Jaynes–Cummings–Hubbard model on the chain of fused hexagons at filling 1/2

Each site of the infinite chain of fused hexagons (two legs ABAB…, with rungs between the A sites) holds any number of photons a, and one two-level atom with lowering operator σ, so that n = a†a + σ†σ counts excitations. An A site (1/2 of all) has 2 leg bonds and 1 rung bond, and a B site has 2 leg bonds.
H = −Σ_leg K_ij − 3 Σ_rung K_ij + Σ u_i, with K_ij = a_i†a_j + h.c. and u = −30σ†σ − 30(a†σ + σ†a).
Bound e, the lowest energy per site at mean density ⟨n⟩ = 1/2.

Bounds and percentage ranges are rounded outwards (lower ends down, upper ends up), and the tail's coefficients down. Gaps and other percentages come from the printed numbers.

Anderson's bound writes H as a sum of overlapping cluster Hamiltonians h, each at least its lowest level. A chemical potential handles the density: replacing u by v = u + 48.6n shifts e by 24.3. Each h conserves N = Σ n, so small N can be diagonalized (levels at or near the minimum are rounded down, to certified floors). For the tail of large N, h is bounded by a sum of one-site floors, since ±K_ij ≤ n_i + n_j, and a tangent to the lower polariton, −15 − √(225 + 900n), gives u ≥ −10609/292 − (900/73)n.
A leg bond, from A to B, has h = −K₁₂ + 0.2v₁ + ½v₂. For N = 0…4 the lowest levels are 0, −0.2664, −0.025, 7.245, 14.991. For whole n the floor is 6.2542n − 7.2665 ≥ 6.1n − 7.2665 on A and 17.135n − 18.167 ≥ 6.1n − 18.167 on B, so h ≥ 6.1N − 25.4335, which is at least 5.0665 from N = 5 on.
A rung bond has h = −3K₁₂ + 0.6(v₁ + v₂). For N = 0…2 the lowest levels are 0, −0.8401, −0.213. For whole n the floor is 18.762n − 21.8 ≥ 18n − 21.8 on each end, so h ≥ 18N − 43.6, which is at least 10.4 from N = 3 on.
So e ≥ −24.3 − 0.2664 + 1/4 × (−0.8401) ≥ −24.777.

Trial states bound e from above. The best Gutzwiller product of one-site states that was found has probabilities P(0), P(1), … ≈ 0.491, 0.508, 0.001, <0.001, … with |⟨a⟩| = 0.29 and |⟨σ⟩| = 0.43 on A, and 0.510, 0.490, <0.001, … with |⟨a⟩| = 0.28 and |⟨σ⟩| = 0.43 on B. From its unrounded amplitudes, on-site energy −24.2438 and hopping −0.2931 give e ≤ −24.536. Products of clusters of 2 and 1 sites, holding all the rung bonds, give −24.571. Matrix-product states of bond dimension 2, 4, 8 and 12 give −24.584, −24.585, −24.590 and −24.591.

In the table, a cluster's bonds first have equal weights within a class, each with its share of its ends. Then each u, n and bond gets its own weight. The chemical potential is optimized for every entry. Sectors up to the listed N (lower for a row's smaller clusters) are certified one by one, on symmetric states, which hold the lowest level by Perron–Frobenius. A star is all the bonds at one site. A double star is a bond and every bond that touches it. An asterisk means that the tail's floor is reached, so a higher N could do better. Gaps from the reweighted bounds to −24.591 are relative to T = 0.350, the size of the hopping energy in the matrix-product state.
clusters | sites | N ≤ | states in the largest sector | e ≥ (equal) | e ≥ (reweighted) | gap | seconds
bonds | 2, 2 | 18 | 72 | −24.777 | −24.777 | 53% | 0.1
pairs of adjacent bonds of one class + rung bonds | 3, 3, 2 | 8 | 137 | −24.702 | −24.700 | 31% | 0.4
stars | 4, 3 | 10 | 1461 | −24.646 | −24.631 | 11% | 0.5
double stars | 5, 6 | 15 | 61912 | −28.252* | −24.609 | 5.1% | 20

For the double stars, leaving the weights of n, of u or of the bonds unoptimized gives −24.856, −24.685 or −24.621. With all weights free, also making equivalent sites agree on every P(n) up to n = 4 adds nothing visible. Thus −24.609 ≤ e ≤ −24.591, and the Gutzwiller bound is too high by 15% to 21% of T.

With the hopping scaled by s, using reweighted stars:
s | e ≥ | Gutzwiller e ≤
1/4 | −24.354 | −24.332
1/2 | −24.442 | −24.397
3/4 | −24.534 | −24.465
5/4 | −24.732 | −24.612
3/2 | −24.838 | −24.691
2 | −25.065 | −24.861
As e is concave in s, the true hopping energy at s = 1 is at least (−25.065 + 24.591)/1 = −0.474 and at most (−24.591 + 24.354)/0.75 = −0.316.